Delsarte–Yudin bounds for 117 particles on the sphere S² with the long-range repulsion −√r

N = 117 classical particles lie on the unit sphere in ℝ³, and r is the chord between two. The energy E sums −√r over all 6786 pairs, and E₀ is its minimum.

Bounds are rounded outwards (lower ones down, upper ones up). Gaps come from the printed bounds, and shares of the gap are rounded so that they add up.

With t = x·y = 1 − r²/2, a pair has f(t) = −(2 − 2t)^(1/4). The zonal polynomials of S² are P₁ = t, P₂ = (3t² − 1)/2, P₃ = (5t³ − 3t)/2, P₄ = (35t⁴ − 30t² + 3)/8, P₅ = (63t⁵ − 70t³ + 15t)/8, P₆ = (231t⁶ − 315t⁴ + 105t² − 5)/16, P₇ = (429t⁷ − 693t⁵ + 315t³ − 35t)/16, … By the addition theorem, each structure factor S_k = 1 + (2/117) Σ_pairs P_k(t) is a sum of squares. For h = Σ c_k P_k,
E = 6844.5 c₀ − 58.5 h(1) + Σ_pairs (f − h) + 58.5 Σ_(k≥1) c_k S_k,
so E₀ ≥ 6844.5 c₀ − 58.5 h(1) if h ≤ f and c₁, c₂, … ≥ 0.

Where should h touch f? The uniform moments are ⟨t^j⟩ = 0, 1/3, 0, 1/5, 0, 1/7, 0, 1/9, 0, … If S₁ to S_m vanished, a particle's 116 partners would have Σ t^j = 117⟨t^j⟩ − 1 = −1, 38, −1, 112/5, −1, 110/7, −1, 12, −1, … up to j = m. Rule m, the Gauss or Radau quadrature for these sums, puts w partners at each root t of a polynomial. As f's derivatives are nonnegative, its Hermite interpolant there is an h ≤ f. Each has c_k ≥ 0, and proves E₀ ≥ 58.5 Σ w f. The last column is the rule's own 1 + Σ w P_(m+1)(t), which no real configuration can make negative. The table skips some m, and its entries are calculated from the unrounded t and w.
m | polynomial | t (w) | f(t) | lower bound | S_(m+1)
1 | 116t + 1 | −0.009 (116) | −1.192 | −8088 | −57
2 | (t + 1)(115t − 37) | −1 (28.99), 0.322 (87.01) | −1.414, −1.079 | −7892 | −63
3 | 113t² + 2t − 37 | −0.581 (57.98), 0.563 (58.02) | −1.334, −0.9666 | −7804.0 | −43
4 | (t + 1)(185t² − 70t − 37) | −1 (12.88), −0.296 (59.41), 0.675 (43.7) | −1.414, −1.269, −0.8981 | −7772.3 | −46
7 | 3535t⁴ + 140t³ − 2970t² − 60t + 291 | −0.863 (20.14), −0.347 (37.76), 0.326 (37.78), 0.843 (20.32) | −1.389, −1.281, −1.077, −0.7482 | −7737.3 | −31
13 | degree 7 | −0.950 (7.45), −0.746 (16.1), −0.415 (21.98), −0.016 (24.07), 0.384 (22.02), 0.715 (16.24), 0.925 (8.14) | −1.405, −1.367, −1.297, −1.194, −1.054, −0.8687, −0.6217 | −7727.482 | −21
18 | degree 10 | −1 (1.11), −0.931 (6.65), …, 0.583 (14.14), 0.795 (10.5), 0.938 (6.07) | −1.414, −1.402, …, −0.9555, −0.7999, −0.5940 | −7726.8332 | −6.3
19 | degree 10 | −0.977 (3.39), −0.882 (7.68), …, 0.590 (13.71), 0.797 (10.31), 0.938 (6.03) | −1.410, −1.393, …, −0.9514, −0.7981, −0.5936 | −7726.8275 | 5.3
At m = 20, the rule has a root outside (−1, 1). Rule 19 has S₂₁ = 22, S₂₂ = −5.0, S₂₃ = −8.3, S₂₄ = 2.5, S₂₅ = −2.2.

For an explicit h of degree 7, round the nodes to −0.9, −0.9, −0.3, −0.3, 0.3, 0.3, 0.8, 0.8 (doubled where h is tangent). Calculated unrounded and shown to 5 decimals, f's divided differences are
order 0: −1.39619, −1.39619, −1.26982, −1.26982, −1.08776, −1.08776, −0.79527, −0.79527
order 1: 0.18371, 0.21062, 0.2442, 0.30344, 0.38848, 0.58497, 0.99409
order 2: 0.04485, 0.05596, 0.09874, 0.14174, 0.39298, 0.81823
order 3: 0.01853, 0.03565, 0.07165, 0.2284, 0.85051
order 4: 0.01427, 0.03, 0.1425, 0.56555
order 5: 0.01311, 0.06618, 0.38459
order 6: 0.03122, 0.1873
order 7: 0.09182
h = −1.39619 + 0.18371(t + 0.9) + 0.04485(t + 0.9)² + 0.01853(t + 0.9)²(t + 0.3) + 0.01427(t + 0.9)²(t + 0.3)² + 0.01311(t + 0.9)²(t + 0.3)²(t − 0.3) + 0.03122(t + 0.9)²(t + 0.3)²(t − 0.3)² + 0.09182(t + 0.9)²(t + 0.3)²(t − 0.3)²(t − 0.8)
= −1.18955 + 0.29709t + 0.11987t² + 0.07033t³ − 0.01456t⁴ − 0.00507t⁵ + 0.12303t⁶ + 0.09182t⁷
= −1.13493 + 0.36772 P₁ + 0.13018 P₂ + 0.06483 P₃ + 0.03502 P₄ + 0.01819 P₅ + 0.00852 P₆ + 0.00342 P₇.
Here f − h = (t + 0.9)²(t + 0.3)²(t − 0.3)²(t − 0.8)² f⁽⁸⁾(ξ)/40320 ≥ 0, h(1) = −0.507 and E₀ ≥ −7739.

Rule 19 violates S₂₂ ≥ 0. Linear programs go further, with h ≤ f proved in interval arithmetic.
degree | k > 19 held at S_k ≈ 0 | nearest shells t (w) with w ≥ 0.01, uncertified | lower bound | next S_k ≤ −0.002 (k ≤ 48) | seconds
22 | 22 | 0.591 (13.68), 0.797 (10.31), 0.938 (6.03) | −7726.8273 | S₂₃ = −13 | 0.1
23 | 22, 23 | 0.593 (13.53), 0.798 (10.26), 0.938 (6.02) | −7726.8264 | S₂₄ = −12 | 0.1
24 | 22, 23, 24 | 0.595 (13.28), 0.798 (10.21), 0.938 (6.02) | −7726.8254 | S₂₅ = −14 | 0.2
25 | 22, 23, 24, 25 | 0.601 (12.63), 0.799 (10.11), 0.938 (6) | −7726.8240 | S₂₆ = −13 | 0.1
48 | 22, 23, 24, 25, 26, 27, 28, 29, 30, 31, 32, 33, 37, 38, 39, 43, 44, 45, 46, 47, 48 | 0.764 (5.56), 0.819 (5.55), 0.939 (5.89) | −7726.8147 | – | 0.4

The best of 621 numerical descents has, numerically, the point group C2, 59 kinds of site and the Delaunay coordinations 5 (×12), 6 (×105), with t from −1 to 0.948. Its verified energy gives −7726.8147 ≤ E₀ ≤ −7726.7744. Random positions average −7677.48, so the correlation energy (the amount that the upper bound saves) is 49.29. Relative to the correlation energy, the gap is 733% at degree 1, 335% at 2, 157% at 3, 92% at 4, 21% at 7, 1.4% at 13, 0.12% at 18, 0.11% at 19, 0.11% at 22, 0.11% at 23, 0.10% at 24, 0.10% at 25 and 0.082% at 48.

Of the remaining gap of 0.0403, Σ (f − h) supplies 36.0% (all shares are uncertified, and from unrounded values). Here the trial's pairs are assigned to the relaxed optimum's nearest shell in t, for the first 7 of 21:
r | partners, relaxed | partners, trial | share of gap
0.350 | 5.89 | 5.93 | 32.7%
0.601 | 5.55 | 5.44 | 2.5%
0.688 | 5.56 | 5.93 | 0.3%
0.896 | 9.73 | 8.75 | 0.1%
0.987 | 4.60 | 5.06 | under 0.1%
1.073 | 1.56 | 3.28 | under 0.1%
1.171 | 11.8 | 8.68 | under 0.1%
The S_k supply 64.0%, with 29.9% from those that the next table leaves out. Forbidding P_k at degree 48 adds the last column to the relative gap. A 0 means zero within the solvers' tolerance.
k | c_k | relaxed S_k | trial S_k | share of gap | loss
1 | 0.375 | 0 | 0 | 0% | 2800%
2 | 0.142 | 0 | 2.3×10⁻⁷ | under 0.1% | 600%
15 | 0.000957 | 0 | 0.040 | 5.5% | 0.65%
17 | 0.000270 | 0 | 0.068 | 2.7% | 0.16%
18 | 0.000111 | 0 | 0.35 | 5.6% | 0.035%
19 | 2.92×10⁻⁵ | 0 | 4.4 | 18.6% | 0.0020%
20 | 0 | 16 | 8.0 | 0% | 0
21 | 0 | 1.4 | 2.0 | 0% | 0
22 | 1.53×10⁻⁵ | 0 | 0.75 | 1.7% | 0.011%

No slack term can exceed the gap, so a ground state has every r ≥ 0.13 (by interval bounds on the last f − h; the trial's least is 0.323) and S₁ ≤ 0.0403/(58.5c₁) ≤ 0.0019, or |Σx| ≤ 0.48.